The transverse-field Ising model on an open chain of 16, at Γ = 4

With Pauli matrices on 16 sites, H = C − Γ Σ Xᵢ and C = Σ J ZᵢZⱼ over 15 bonds:
J = 2 on 3–4, 5–6, 6–7, 8–9, 10–11, 11–12, 13–14
J = 1 on 2–3, 14–15
J = −1 on 1–2, 4–5, 7–8, 9–10, 12–13, 15–16
Bound the lowest energy E₀.

Bounds are rounded outwards (lower ones down, upper ones up), and the values g(b) are rounded down before they are summed. Errors come from the printed bounds.

C is least, −22, in 2 configurations, such as {1,2,4,5,7,8,11,14} down. So −22 − 16×4 = −86 ≤ E₀ ≤ −64, the energy with every X = 1. Give each site half of its bonds' energy, of size at most ½Σ|J|. Xᵢ anticommutes with that, so E₀ ≥ −2×√(4² + 0.5²) − 2×√(4² + 1²) − 10×√(4² + 1.5²) − 2×√(4² + 2²) ≥ −67.973.

No off-diagonal element is positive, so E₀ ≥ min Hψ/ψ over configurations, for any ψ > 0 (Barta). Take ψ = r^(C/2) with r = 0.885. If flipping site i raises C by 2bᵢ, then Hψ/ψ = Σ g(bᵢ) with g(b) = −b/2 − 4×0.885ᵇ, which is at least −4.454 at b = 4, −4.273 at 3, −4.133 at 2, −4.04 at 1, −4 at 0, −4.02 at −1, −4.108 at −2, −4.271 at −3, −4.521 at −4. The worst configuration at 8 of the 23 values of C:
C | configurations | down spins of the worst | Hψ/ψ
−22 | 2 | {1,2,4,5,7,8,11,14} | 2g(4) + 10g(3) + 2g(2) + 2g(1) ≥ −67.984
−20 | 16 | {2,4,5,7,8,11,14} | 2g(4) + 10g(3) + g(2) + g(1) + g(0) + g(−1) ≥ −67.831
−18 | 70 | {1,4,5,7,8,11,14} | 2g(4) + 9g(3) + g(2) + 2g(1) + g(−1) + g(−2) ≥ −67.706
−8 | 3712 | {1,2,4,5,7,8,9,14} | g(4) + 6g(3) + 2g(2) + 2g(1) + 2g(−1) + 2g(−3) + g(−4) ≥ −67.541
0 | 8512 | {3,6,10,11,12} | g(4) + 4g(3) + g(2) + 2g(1) + g(0) + g(−1) + 5g(−3) + g(−4) ≥ −67.655
8 | 3712 | {3,4,8,9,14} | 2g(3) + 2g(2) + 2g(1) + 2g(−1) + 6g(−3) + 2g(−4) ≥ −67.6
20 | 16 | {1,5,6,7,10,11,12} | g(1) + g(0) + g(−1) + g(−2) + 10g(−3) + 2g(−4) ≥ −67.92
22 | 2 | {2,3,4,8,9,13,14,15} | 2g(−1) + 2g(−2) + 10g(−3) + 2g(−4) ≥ −68.008
The other 15 values of C give at least −67.832, so Barta's bound is E₀ ≥ −68.008.

The eigenvector certifies −66.25711 ≤ E₀ ≤ −66.25710. It has mean X ≈ 0.96, and weight ≈ 0.00047 on the 2 minima of C. Optimized Barta and Rayleigh bounds, with sizes counted after symmetry, and errors from that upper end relative to the 2.2571 that it gains below −64:
  log ψ ∝ C (1 parameter): −67.987 (77%) and −66.238 (0.85%)
  a weight per bond (8 parameters): −67.927 (74%) and −66.239 (0.80%)
  + ZᵢZⱼ at distance 2 (15 parameters, 0.4 s): −66.548 (13%) and −66.25650 (0.027%)
  + all ZᵢZⱼ (64 parameters, 8 s): −66.295 (1.7%) and −66.25708 (<0.01%)
  + any function of each bᵢ (64 parameters, 3 s): −66.295 (1.7%) and −66.25708 (<0.01%)
Minimizing ⟨H⟩ subject only to ⟨O†O⟩ ≥ 0 needs no enumeration. It gives −66.295 (1.7%; 200 moments) with O spanned by 1 and single Paulis, −66.295 (1.7%; 354 moments) with bond ZZ too and −66.25727 (<0.01%; 1873 moments, 2 s) with all bond strings.

The two simple lower bounds at other fields, each retuned:
Γ | anticommutation ≥ | r | Barta ≥ | E₀ ≤
0.25 | −22.42 | 0.454 | −22.59 | −22.21
1 | −27.57 | 0.674 | −27.74 | −25.51
3 | −53.16 | 0.852 | −53.21 | −51.01
10 | −161.64 | 0.9514 | −161.65 | −160.90